The scattering parameter of the finite-range potential 1 + 8r⁶ in the d wave, bounded by its Born series

In the continuum in three dimensions, H = −∇² + g v(r) (ħ = 1, mass ½), with v(r) = 1 + 8r⁶ for r < 1 and v = 0 beyond. At zero energy and ℓ = 2 the radial function R approaches r² − a/r³. How tightly do N Born terms confine a at g = 120 and g = −3, and what changes with ℓ = 3?

Bounds are rounded outwards (lower ones down, upper ones up), as is the limit on the eigenvalues x, but coefficients in formulas go to the nearest. Percentages, except shares of μ, come from the printed numbers.

Expand R/r² = Σ(−g)ⁿfₙ from the free solution f₀ = 1. Later orders are bounded and solve −fₙ₊₁″ − 6fₙ₊₁′/r = v fₙ with fₙ₊₁′(1) = −5fₙ₊₁(1). Then a = m₀g − m₁g² + m₂g³ − …, with mₙ = fₙ₊₁(1).

v f₀ = 1 + 8r⁶
f₁ = 3/10 − r²/14 − r⁸/13
m₀ = 69/455 ≈ 0.1516484
v f₁ = 3/10 − r²/14 + 12r⁶/5 − 59r⁸/91 − 8r¹⁴/13
f₂ = 171/2600 − 3r²/140 + r⁴/504 − 3r⁸/130 + 59r¹⁰/13650 + r¹⁶/546
m₁ = 86/2925 ≈ 0.02940171
v f₂ = 171/2600 − 3r²/140 + r⁴/504 + 171r⁶/325 − 177r⁸/910 + 827r¹⁰/40950 − 12r¹⁴/65 + 71r¹⁶/1950 + 4r²²/273
f₃ = 65803/4914000 − 171r²/36400 + r⁴/1680 − r⁶/33264 − 171r⁸/33800 + 59r¹⁰/45500 − 827r¹²/8353800 + r¹⁶/1820 − 71r¹⁸/807300 − r²⁴/47502
m₂ ≈ 0.005837283
m₃ ≈ 0.001163038, m₄ ≈ 0.0002318664, m₅ ≈ 0.00004623041, m₆ ≈ 9.217771×10⁻⁶

These are moments of a positive measure μ on the eigenvalues x of the Birman–Schwinger kernel K = √v (−∇²)⁻¹ √v, and a = ∫ g dμ/(1 + gx). Here Tr K = 3/10 = 0.3 and Tr K² = 27/650 ≈ 0.041538, which exceeds each x², so 0 < x < 1/4.9. For g > −4.9, Jensen's inequality for dμ shows that (69g/455)/(1 + 602g/3105) is below a for repulsion and above it for attraction. For x dμ it gives a ≤ 69g/455 − (86g²/2925)/(1 + 0.198536g). For (1 − 4.9x)dμ, whose mean is (m₁ − 4.9m₂)/(m₀ − 4.9m₁) ≈ 0.105412, it gives a ≥ 0.0156779g/(1 + 0.105412g) + 0.135970g/(1 + 10g/49). With m₀m₂ − m₁² ≈ 0.000020754, m₀m₃ − m₁m₂ ≈ 4.7467×10⁻⁶ and m₁m₃ − m₂² ≈ 1.2142×10⁻⁷, the two-point Gauss rule sharpens the first formula to (69g/455 + 0.00528206g²)/(1 + 0.228712g + 0.00585060g²). Decimals are shown rounded, while these formulas, the Born sums and the bounds use unrounded ones. The tables use such rules for N moments, fixing nodes at the ends of the range as needed (Radau, Lobatto), and gaps are relative to a as found by direct integration.

At g = 120 the series diverges, its radius being below m₀/m₁ ≈ 5.158:
N | Born sum | lower | upper | gap
1 | 18.20 | 0.713 | 18.2 | 2050%
2 | −405.2 | 0.749 | 1.588 | 99%
3 | 9682 | 0.777 | 1.143 | 43%
4 | −231500 | 0.836 | 1.081 | 29%
5 | 5538000 | 0.837 | 0.868 | 3.6%
6 | −1.325×10⁸ | 0.8495 | 0.866 | 1.9%
7 | 3.170×10⁹ | 0.8497 | 0.85214 | 0.29%
Direct integration (uncertified) gives 0.85118, so the upper bound has 94% of the slack at N = 4. The hard sphere's a ≤ 1 beats the upper bound up to N = 4.

At g = −3 the sector has no bound state, since 3 < 4.9:
N | Born sum | lower | upper | gap
1 | −0.4549 | −1.174 | −0.45 | 65%
2 | −0.7196 | −1.138 | −1.087 | 4.6%
3 | −0.8772 | −1.1208 | −1.1092 | 1.0%
4 | −0.9714 | −1.1138 | −1.111553 | 0.20%
5 | −1.028 | −1.111635 | −1.1115854 | 0.0045%
Direct integration (uncertified) gives −1.1115867, so the four-term sum misses by 13% and the Gauss rule by 0.0030%.

With ℓ = 3, R approaches r³ − a/r⁴, R/r³ = Σ(−g)ⁿfₙ, f₀ = 1 and −fₙ₊₁″ − 8fₙ₊₁′/r = v fₙ with fₙ₊₁′(1) = −7fₙ₊₁(1):
v f₀ = 1 + 8r⁶
f₁ = 3/14 − r²/18 − r⁸/15
m₀ = 29/315 ≈ 0.09206349
v f₁ = 3/14 − r²/18 + 12r⁶/7 − 23r⁸/45 − 8r¹⁴/15
f₂ = 937/29400 − r²/84 + r⁴/792 − r⁸/70 + 23r¹⁰/7650 + r¹⁶/690
m₁ = 36034/3161235 ≈ 0.01139871
m₂ ≈ 0.001460888, m₃ ≈ 0.0001883967
Now Tr K = 3/14 ≈ 0.21429 and Tr K² = 131/7350 ≈ 0.017823, so 0 < x < 1/7.4. For g > −7.4, 0.0177012g/(1 + 0.0762520g) + 0.0743623g/(1 + 5g/37) ≤ a ≤ 29g/315 − (36034g²/3161235)/(1 + 0.128163g). At g = 120 that is 0.727 ≤ a ≤ 1.027, around the integrated 0.798, a gap of 38% instead of 43%. The Gauss rule (29g/315 + 0.00256468g²)/(1 + 0.151671g + 0.00291069g²) gives a ≥ 0.785. Numerically, the largest x is 1/7.742 instead of 1/5.015, and its share of μ 95% instead of 97%.